A Delsarte–Yudin test of the axes through an eigenspace embedding of the block graph of a Steiner system S(2, 3, 19) as a ground state of 1/(r² + 2) on ℝP¹⁷

N = 57 undirected axes in ℝ¹⁸ act as classical particles. Two at an angle θ have the distance r = sin θ. The energy E sums 1/(r² + 2) over all 1596 pairs, and E₀ is its minimum. The candidate is the axes through the vertices of the block graph of a Steiner system S(2, 3, 19), which is distance-regular with intersection array {24, 12; 1, 9}, projected on the eigenspace 5 of its adjacency matrix and normalized.

Bounds are rounded outwards (lower ones down, upper ones up). Unlike other decimals, differences from a bound (also as percentages) use its printed value.

A vertex has 24, 32 others at graph distances 1, 2. The eigenvalue equation for the inner products t_i at distance i reads 24t₁ = 5, 1 + 11t₁ + 12t₂ = 5t₁, so they are 5/24, −3/16. Their squares sum to 19/6 over all vertices, which confirms the dimension 57/(19/6) = 18. For axes these inner products are squared.

With t = cos²θ, a pair has f(t) = 1/(3 − t). The zonal polynomials of ℝP¹⁷ are P₁ = (18t − 1)/17, P₂ = (440t² − 120t + 3)/323, P₃ = (4576t³ − 2640t² + 330t − 5)/2261, … Decimals are calculated from unrounded values, and then rounded.
t | partners n | f | P₁ | P₂ | P₃
9/256 | 32 | 256/759 | −47/2176 | −291/139264 | 0.0015646
25/576 | 24 | 576/1703 | −7/544 | −3011/705024 | 0.0020893
So E/N = ½ Σ n f = 9.45529435. The candidate's structure factors S_k = 1 + Σ n P_k are S₁ = 0, S₂ = 97603/117504, S₃ = 1.1002, so it's a 1-design. Any configuration's S_k are sums of squares, and for h = Σ c_k P_k,
2E/N = 57c₀ − h(1) + Σ n (f − h) + Σ_(k≥1) c_k S_k.
A bound needs h ≤ f and c₁, c₂, … ≥ 0.

Interpolating f at its own 9/256, 9/256, 25/576, 25/576 gives Newton coefficients 256/759, 65536/576081, 0.0384772668, 0.0130140374, and h = 0.33983918 + 0.115516408 P₁ + 0.0326710612 P₂ + 0.00643023132 P₃. It proves E₀/N ≥ 9.43818, and misses the candidate by (c₂S₂ + c₃S₃)/2 ≈ 0.0171.

With S₁ = 0 the 56 partners have the mean t = 13/336, so Jensen's inequality suggests a tangent nearby. At t = 1/26, f = 26/77 and f′ = 676/5929, so the tangent is h = 18122/53361 + (5746/53361) P₁. The slack f − h = (676/5929)(t − 1/26)²/(3 − t) is nonnegative on [0, 1). Hence E₀/N ≥ (57c₀ − h(1))/2 = (57 × 18122/53361 − 2652/5929)/2, and
9.4552763 ≤ E₀/N ≤ 9.4552944.

These bounds differ by 1.81×10⁻⁵, which is 0.030% of the 0.0602 saved over random positions. Of the slack, 37.3% comes from t = 9/256 and 62.7% from t = 25/576. The best of 53 numerical descents stops 0.00022 per particle above the candidate, so its optimality is left open here.